Weighted clusters for the spin-1/2 XXZ model on a modulated body-centred cubic lattice, J = (1, 0.4, 0.3), Δ = 3

Spins 1/2 sit on an infinite body-centred cubic lattice with a periodic pattern of couplings. Its 3D cell has five sites (A1, A2, B1, B2, C), and A2(−1,0,0) is A2 shifted by (−1,0,0) cells. Each cell's 20 bonds form three symmetry classes:
class 1, J₁ = 1: A1–A2, A1–A2(−1,0,0), A1–A2(0,−1,0), A1–A2(−1,−1,0) (making sheets)
class 2, J₂ = 0.4: A1–B1, A1–B1(−1,0,0), A1–B1(0,1,0), A1–B1(−1,1,0), A2–B2, A2–B2(1,0,0), A2–B2(0,−1,0), A2–B2(1,−1,0) (making sheets)
class 3, J₃ = 0.3: B1–C(0,0,−1), B1–C(1,0,−1), B1–C(0,−1,−1), B1–C(1,−1,−1), B2–C, B2–C(−1,0,0), B2–C(0,1,0), B2–C(−1,1,0) (making sheets)
H = Σ J (SˣᵢSˣⱼ + SʸᵢSʸⱼ + Δ SᶻᵢSᶻⱼ) counts each bond once, with Δ = 3 and ħ = 1. Bound the ground-state energy per site, e.

Bounds are rounded outwards (lower ones down, upper ones up). Gaps and percentages come from the printed numbers.

Let t₁, t₂, t₃ be the means of ⟨SˣSˣ + SʸSʸ⟩ over each class and z₁, z₂, z₃ those of ⟨SᶻSᶻ⟩ over each class. Then e = 0.8 t₁ + 0.64 t₂ + 0.48 t₃ + 2.4 z₁ + 1.92 z₂ + 1.44 z₃. One bond splits by its total Sᶻ, with levels −1.25, −0.25, 0.75 in class 1; −0.5, −0.1, 0.3 in class 2; −0.375, −0.075, 0.225 in class 3. Term by term, e ≥ −(4/5) × 1.25 − (8/5) × 0.5 − (8/5) × 0.375 = −2.4000.

Any state bounds e from above. These repeat a unit along the given cell vectors, perhaps with commuting or disjoint gates on top, so that interval arithmetic can evaluate them on the infinite lattice.
optimized unit | repeated by | e ≤
ten unentangled spins | (1,1,−2) (1,0,0) (0,1,0) | −1.44 + 10⁻⁶
ten spins with 40 commuting gates exp(−iθSᶻSᶻ), one a bond, in local axes | (1,1,−2) (1,0,0) (0,1,0) | −1.4650
two 10-site clusters | (1,1,0) (1,1,−2) (1,−1,0) | −1.4513
two 10-site clusters joined by three 4-site and two 3-site gates | (1,1,0) (1,1,−2) (1,−1,0) | −1.4599

For Anderson's cluster bound, spread one cell's total couplings, 4 for t₁, 3.2 for t₂, 2.4 for t₃, 12 for z₁, 9.6 for z₂ and 7.2 for z₃, over the matching terms in a cluster, to make an operator W. Averaged over its symmetry copies, ⟨W⟩ = 5e in the ground state, so e ≥ λ/5 for its lowest eigenvalue λ. The weights can be tuned, and other terms added with weights that cancel over equivalent places, since neither changes that average. These are six of 50 clusters tried with tuned weights, each the best trade-off of bound and simplicity in its size range, except V, picked as a weaker contrast:
I, a square with two of its 22 neighbours: A1, B1, C(0,0,−1), B1(−1,1,0), A2, A2(−1,−1,0)
II, a square with four of its 22 neighbours: A1, A2, B2(0,−1,0), A2(−1,−1,0), A2(−1,0,0), A2(0,−1,0), C(−1,0,0), C(0,−1,0)
III, A1 with its eight neighbours and one further site: A1, B1, B1(−1,0,0), B1(0,1,0), B1(−1,1,0), C(0,0,−1), A2, A2(−1,0,0), A2(0,−1,0), A2(−1,−1,0)
IV, A1 with its eight neighbours and two further sites: A1, A2, A2(−1,0,0), A2(0,−1,0), A2(−1,−1,0), B2(0,−1,0), B1, B1(−1,0,0), B1(0,1,0), B1(−1,1,0), C(0,0,−1)
V, a class-3 square with six of its 22 neighbours and two further sites: B1, C(0,0,−1), B2(1,−1,−1), C(1,−1,−1), C(1,0,−1), C(0,−1,−1), A1, A2(0,0,−1), A1(1,−1,0), A2(1,−1,−1), A2(0,−1,0), A1(1,0,−1)
VI, a class-2 bond with twelve of its 14 neighbours: A1, B1, C(0,0,−1), B1(−1,1,0), A2(0,−1,0), A1(1,0,0), A1(0,−1,0), B1(−1,0,0), B1(0,1,0), A2(−1,0,0), A2, A2(−1,−1,0), C(1,0,−1), C(0,−1,−1)

The table has certified lower bounds on e, with the number of free weights in brackets. The gap is from a row's best bound to the best trial state's energy, relative to that energy's magnitude, 1.4650.
cluster | sites | bonds by class | equal weights | tuned weights | added pair terms | added four-site terms | gap | seconds
I | 6 | 2+2+2 | −1.5497 | none free | none free | none free | 5.8% | 0.1
II | 8 | 4+4+2 | −1.5110 | −1.5110 (4) | −1.5110 (6) | −1.5110 (31) | 3.1% | 0.5
III | 10 | 4+4+4 | −1.4918 | none free | none free | none free | 1.8% | 0.1
IV | 11 | 4+8+4 | −1.5016 | −1.4904 (2) | −1.4804 (4) | −1.4804 (6) | 1.1% | 0.7
V | 12 | 4+4+8 | −1.5535 | −1.5535 (2) | −1.5535 (6) | not run | 6.0% | 0.7
VI | 14 | 8+8+8 | −1.4927 | −1.4748 (24) | −1.4712 (70)* | not run | 0.42% | 56
A * marks a search that stopped early. On VI, tuned weights close 65% of the gap from −1.4927 and added pair terms 13%. The 11 sites of IV beat the 12 of V by 0.0731.

Number the sites of III from 1 to 10. Equal weights put 1 for t₁ on 1–7, 1–8, 1–9, 1–10; 0.8 for t₂ on 1–2, 1–3, 1–4, 1–5; 0.6 for t₃ on 2–6, 3–6, 4–6, 5–6; 3 for z₁ on 1–7, 1–8, 1–9, 1–10; 2.4 for z₂ on 1–2, 1–3, 1–4, 1–5; 1.8 for z₃ on 2–6, 3–6, 4–6, 5–6. For total Sᶻ = 1, 2, 3, 4, 5, W's lowest levels are −4.8987, −6.1252, −7.4586, −3.7780, 7.2000, and no other sector goes below the least of them. Interval Cholesky factorization proves W ≥ −7.4587, so e ≥ −1.4918.

The best lower bound is the table's entry for VI with added pair terms, whose certificate isn't printed. So −1.4712 ≤ e ≤ −1.4650, which is 0.0250 to 0.0312 below the unentangled state's −1.44. Quantum Monte Carlo on 1280 sites at temperature 1/40 gives an uncertified −1.4654 ± 0.0004.
uncertified mean | optimum of cluster VI | best trial state | difference × coefficient in e
t₁ | −0.0395 | −0.0353 | 0.0034
t₂ | −0.0238 | −0.0172 | 0.0042
t₃ | −0.0388 | −0.0215 | 0.0083
z₁ | −0.2433 | −0.2450 | −0.0041
z₂ | −0.2433 | −0.2457 | −0.0046
z₃ | −0.2455 | −0.2471 | −0.0023
The last column adds up to 0.0049, which differs from cluster VI's gap of 0.0062 as its optimum's means are only approximate.

Retuning cluster IV, without added terms, at other values of Δ gives these bounds, beside some of its uncertified means:
Δ | e ≥ | z₁ | z₂ | z₃
0 | −0.5399 | −0.04 | −0.03 | −0.06
1 | −0.6245 | −0.11 | −0.10 | −0.12
2 | −1.0349 | −0.23 | −0.23 | −0.23
4 | −1.9579 | −0.25 | −0.24 | −0.24
5 | −2.4304 | −0.25 | −0.25 | −0.25
7 | −3.3817 | −0.25 | −0.25 | −0.25
Used as a trial state at another Δ, the original ground state has energy e + (0.8 z₁ + 0.64 z₂ + 0.48 z₃)(Δ − 3), which can't be below that row's bound. Since e ≤ −1.4650, Δ = 2 gives 0.8 z₁ + 0.64 z₂ + 0.48 z₃ ≤ (−1.0349 + 1.4650)/(−1) ≤ −0.430.